Lehmann's bounds on two ¹Σ⁺ levels of LiH₃⁴⁺ (line, R = 0.8 bohr)

Two electrons move in the continuum around fixed nuclei: Li, H(1), H(2) and H(3) lie on a line in that order, with spacing R, where R = 0.8. In atomic units Ĥ = h₁ + h₂ + 1/r₁₂, with h = −∇²/2 − 3/r_Li − 1/r_H(1) − 1/r_H(2) − 1/r_H(3). Energies omit the nuclear repulsion, 2·1/0.8 + 3/0.8 + 1/1.6 + 3/1.6 + 3/2.4 = 10. The point group is C∞v, of whose rotations about the z axis only multiples of 45° are used to sort the states. In the sector ¹Σ⁺ (totally symmetric), the levels are E₀ ≤ E₁ ≤ …, with each multiplet counted once. Enclose the lowest few together.

Energy bounds are rounded outwards (lower ones and ρ down, upper ones up), and certified gaps are rounded up. The height above E₀ and its percentage come from the printed bounds.

The states of h below −0.95 are counted by the eigenvalues above 1 of its Birman–Schwinger kernel. Expanding that in 2024 Sturmians, with a bound on the rest, shows that eigenvalue number 28 is at most 0.973, so there are only 27: 9×σ + 5×π + 3×δ + φ. Gaussian orbitals |i⟩ approximate those, and 2×π + 4×σ more allow for correlation. Bounds on their residuals prove h ≥ Σ eᵢ|i⟩⟨i| − 0.95(1 − P), where P projects on all 35. These are the main ones used below, with their radius about the centre of charge, their mean inverse distance from each kind of centre (which shows where they sit) and their e:

orbital | √⟨r²⟩ | ⟨1/r_Li⟩ | ⟨1/r_H(1)⟩ | ⟨1/r_H(2)⟩ | ⟨1/r_H(3)⟩ | e
1σ | 0.896 | 2.92 | 1.41 | 0.69 | 0.44 | −6.880
2σ | 1.07 | 0.97 | 1.37 | 1.55 | 0.93 | −4.296
3σ | 1.63 | 0.80 | 1.03 | 0.96 | 1.17 | −2.824
4σ | 2.0 | 0.87 | 0.63 | 0.51 | 0.44 | −2.400
5σ | 2.4 | 0.54 | 0.58 | 0.67 | 0.50 | −1.876
6σ | 3.1 | 0.47 | 0.56 | 0.51 | 0.52 | −1.409

Without repulsion a configuration has its bare energy, the sum of its e. A state with an electron outside P is only known to lie above −6.880 − 0.95 = −7.830, a ceiling on every bound from these orbitals. Bazley's projection restores part of the repulsion: by Cauchy–Schwarz, 1/r₁₂ is at least the operator that is (Q r₁₂ Q)⁻¹ on a set Q of configurations and 0 elsewhere, so that replacement lowers every level.

Alone in Q, a configuration is lifted by 1/⟨r₁₂⟩, which is less than its true ⟨1/r₁₂⟩, while the others stay at their bare energies. The lowest few are:

sector | configuration | bare | ⟨r₁₂⟩ | bare + 1/⟨r₁₂⟩ | ⟨1/r₁₂⟩
¹Σ⁺ | (1σ)² | −6.880 − 6.880 = −13.760 | 0.7393 | −12.41 | 1.84
¹Σ⁺ | 1σ 2σ | −6.880 − 4.296 = −11.176 | 1.394 | −10.46 | 1.01
¹Σ⁺ | 1σ 3σ | −6.880 − 2.824 = −9.704 | 1.839 | −9.16 | 0.837
¹Σ⁺ | 1σ 4σ | −6.880 − 2.400 = −9.280 | 1.754 | −8.71 | 0.795
¹Σ⁺ | 1σ 5σ | −6.880 − 1.876 = −8.756 | 2.382 | −8.34 | 0.539
¹Σ⁺ | (2σ)² | −4.296 − 4.296 = −8.592 | 1.250 | −7.79 | 1.08
¹Σ⁺ | 1σ 6σ | −6.880 − 1.409 = −8.289 | 3.144 | −7.97 | 0.476

That projection supplies a ρ ≤ Eₙ. Take the lowest n Ritz functions ψ of K correlated Gaussians, with upper bounds λ and residuals r = (Ĥ − λ)ψ. If their matrix of (Ĥ − x)(Ĥ − ρ) has k negative eigenvalues, then at least k levels lie between x and ρ, so Eₙ₋ₖ > x. That is Lehmann's bound. Even with half its kinetic energy, h is certified to stay above −12.4. So with T the electrons' kinetic energy and any s > 0, Ĥ + c ≥ (T + s)/2 for c = 24.8 + s/2. Dividing the product by Ĥ + c gives a weighted bound, in which (ρ + c)μ takes the place of ‖r‖² when x is near λ, for a certified μ ≥ 2⟨r|(T + s)⁻¹|r⟩. For comparison, "one by one" estimates the gap from applying that to single functions from the top down, each taking as its ρ the better of the result for the level above and Bazley's bound on it.

¹Σ⁺ has 13·14/2 (σ⊗σ) + 7·8/2 (π⊗π) + 3·4/2 (δ⊗δ) + 1·2/2 (φ⊗φ) = 126 configurations. With Q made from the lowest orbitals:

orbitals | size of Q | E₀ ≥ | E₁ ≥ | E₂ ≥
1 | 1 | −12.408 | −11.176 | −9.704
2 | 3 | −12.379 | −10.417 | −9.704
4 | 4 | −12.373 | −10.416 | −9.704
5 | 7 | −12.365 | −10.375 | −9.280
8 | 13 | −12.333 | −10.368 | −9.061
13 | 22 | −12.328 | −10.363 | −9.056
18 | 47 | −12.316 | −10.355 | −9.022
27 | 67 | −12.314 | −10.353 | −9.021
31 | 94 | −12.290 | −10.337 | −8.968
35 | 126 | −12.197 | −10.310 | −8.959

Take n = 2, ρ = −8.959, s = 5 and c = 27.3. In brackets is each Ritz value's gap to its weighted lower bound, with both rounded outwards:

K | λ₀ | λ₁ | seconds
8 | −11.991 (0.903) | −10.139 (2.567) | 0.5
16 | −12.048 (0.308) | −10.226 (1.027) | 1.0
32 | −12.067 (0.060) | −10.255 (0.255) | 2.1
64 | −12.0708 (0.0083) | −10.262 (0.041) | 5.3
128 | −12.07131 (0.00096) | −10.2640 (0.0044) | 17
256 | −12.07136 (0.00012) | −10.26417 (0.00047) | 61

At K = 256, the certified gaps compare with the estimates from the matrix's diagonal alone:

level | ‖r‖²/(ρ − λ) | unweighted gap | μ(ρ + c)/(ρ − λ) | weighted gap | one by one
E₀ | 0.521/3.11236 ≈ 0.17 | 0.17 | 1.77×10⁻⁵·18.341/3.11236 ≈ 0.00010 | 0.00012 | 0.00017
E₁ | 0.622/1.30517 ≈ 0.48 | 0.48 | 3.23×10⁻⁵·18.341/1.30517 ≈ 0.00045 | 0.00047 | 0.00045

level | leading configurations (uncertified) | best enclosure | height above E₀
E₀ | (1σ)² 96% | [−12.07148, −12.07136] | —
E₁ | 1σ 2σ 90%, 1σ 3σ 5% | [−10.26464, −10.26417] | [1.80672, 1.80731] (±0.016%)